Lower bounds from spin-reflection positivity for a C₁₂H₈ hydrocarbon with two squares and one hexagon in the Pariser–Parr–Pople model

The molecule is C₁₂H₈, with the SMILES C=C1C(=C)C2=C1C=C1C=CC1=C2. Its 12 carbons, numbered in that order, have one π orbital each, and the 14 bonds are 1–2–3–4, 5–6–…–12, 2–6, 3–5, 5–12 and 8–11. The Hamiltonian is H = −Σ tᵢⱼhᵢⱼ + U Σ nᵢ↑nᵢ↓ + Σ Vᵢⱼ(nᵢ − 1)(nⱼ − 1), where hᵢⱼ = Σσ (c†ᵢσ cⱼσ + h.c.) hops along a bond. The hopping tᵢⱼ is 2.6 eV on 1–2 and 3–4, 2.2 eV on 2–3, 2–6 and 3–5, and 2.4 eV on the other bonds, with U = 8 eV. The geometry is idealized as flat, with bonds of 1.4 Å, regular rings and radial bonds from the rings. The last sum has each pair of atoms once. At r Å apart, Vᵢⱼ is the screened form U/(2√(1 + 0.6117r²)) rounded to 0.01 eV, which at the shortest distances gives 2.70 eV at 1.40 Å, 2.17 eV at 1.98 Å and 1.87 eV at 2.42 Å.

E(M) is the lowest energy of this finite lattice model with 12 π electrons and Sᶻ = M, that is, with total spin at least M. We certify these energies and the spin gap.

Bounds are rounded outwards (lower ones down, upper ones up), unless marked ≈. Differences and percentages come from the printed numbers, and errors marked < are rounded up.

Atoms 1, 3, 6, 8, 10 and 12 form one sublattice, against six in the other, and we start from half the difference, M = 0. Exchange particles and holes for the down spins, with a sign on one sublattice. A state becomes a 924×924 matrix W, indexed by the occupations a of six up electrons and b of six down holes. H acts as L(W) = TW + WT + D∘W, where T is the spinless hopping, ∘ multiplies entries, and D(a, b) = ½Σᵢⱼ Vᵢⱼ(aᵢ − bᵢ)(aⱼ − bⱼ) with Vᵢᵢ = 8 eV. Moving one electron from atom 1 to 2 costs D = 8 − 2.7 = 5.3 eV. The matrix V has no eigenvalue below 4.53 eV, so the cross term −a·Vb is minus a Gram matrix.

Replacing a Hermitian W by |W| can't raise that term and changes no other, so some lowest state has W₀ ⪰ 0 (Lieb). If W ≻ 0 and L(W) ⪰ eW, then E(0) tr(W₀W) = tr(W₀L(W)) ≥ e tr(W₀W). This matrix form of Barta's bound needs only 924×924 factorizations for 853,776 amplitudes. The Hückel levels are ±6.016, ±5.020, ±2.938, ±2.523, ±1.783 and ±0.562 eV. W = 1 has L(W) = 2T, so the lowest six give e ≈ 2×(−18.842) = −37.684 eV. The best determinant found gives −22.04641 eV and a converged Lanczos vector −24.35597 eV. Errors below are measured from the latter, as shares of the correlation energy between the two, 2.30956 eV.

The matrix exp(−βT) is a projected spin-density-wave state, and multiplying its entries by exp(−gD), a Jastrow factor, keeps it positive (β and g are in 1/eV). With tr W² = 1 and δ = 10⁻⁷ added to the diagonal, the largest e and the Rayleigh quotient bracket E(0) (a dash is below −100):

β | g = 0 | g = 0.02 | g = 0.05 | g = 0.07 | g = 0.1
0.2 | [−27.2, −20.1] | [−27.6, −19.4] | [−28.4, −18.1] | [−29.0, −17.1] | [−29.9, −15.5]
0.4 | [–, −22.5] | [−65, −22.9] | [−25.7, −22.8] | [−26.0, −22.5] | [−27.0, −21.4]
0.5 | [–, −22.4] | [−92, −23.1] | [−29.2, −23.51] | [−25.5, −23.37] | [−26.3, −22.6]
1 | [–, −21.7] | [–, −22.7] | [−57, −23.80] | [−44, −24.08] | [−38, −23.94]
2 | [–, −21.3] | [–, −22.4] | [–, −23.55] | [−82, −23.91] | [−80, −23.89]
5 | [–, −21.1] | [–, −22.3] | [–, −23.42] | [–, −23.79] | [–, −23.80]

The best lower bound here, at β = 0.5 and g = 0.07, errs by 50%, and the best upper bound, at β = 1 and g = 0.07, by 12%. The latter state's own lower bound is worse than that of W = 1. Lanczos vectors grown from W = 1 needn't be positive, so δ is tuned for their lower bounds.

steps | least eigenvalue of W | δ | E(0) ≥ | error | E(0) ≤ | error
4 | −0.03 | 0.1 | −30.79 | 279% | −19.496 | 210%
8 | −0.009 | 0.1 | −26.95 | 112% | −23.594 | 33%
12 | −0.006 | 0.1 | −29.88 | 239% | −24.285 | 3.1%
16 | −7×10⁻⁴ | 0.003 | −27.67 | 143% | −24.3509 | 0.22%
24 | −6×10⁻⁵ | 3×10⁻⁴ | −24.73 | 16% | −24.35593 | 0.0017%
32 | −6×10⁻⁶ | 3×10⁻⁵ | −24.384 | 1.2% | −24.35597 | <0.0005%

After 84 Lanczos steps, W's eigenvalues begin 0.827, 0.335, 0.204, 0.185 and 0.153. With δ = 10⁻⁹ it proves −24.35599 ≤ E(0) ≤ −24.35597 eV, in 7.3 s. Other sectors go the same way.

M | size of W | free electrons | E(M) ≥ | E(M) ≤ | E(M) − E(M − 1)
0 | 924 | −37.684 | −24.3560 | −24.3559 | –
1 | 792 | −36.560 | −23.5031 | −23.5030 | [0.8528, 0.8530]
2 | 495 | −32.994 | −21.0980 | −21.0978 | [2.4050, 2.4053]
3 | 220 | −27.948 | −17.9449 | −17.9448 | [3.1529, 3.1532]
4 | 66 | −22.072 | −14.2625 | −14.2624 | [3.6823, 3.6825]
5 | 12 | −12.032 | −7.5070 | −7.5069 | [6.7554, 6.7556]
6 | 1 | 0.000 | 0.0000 | 0.0000 | [7.5069, 7.5070]

So the ground state is a singlet, and the lowest state of higher spin is 0.8528 to 0.8530 eV above it, against 1.124 eV for free electrons.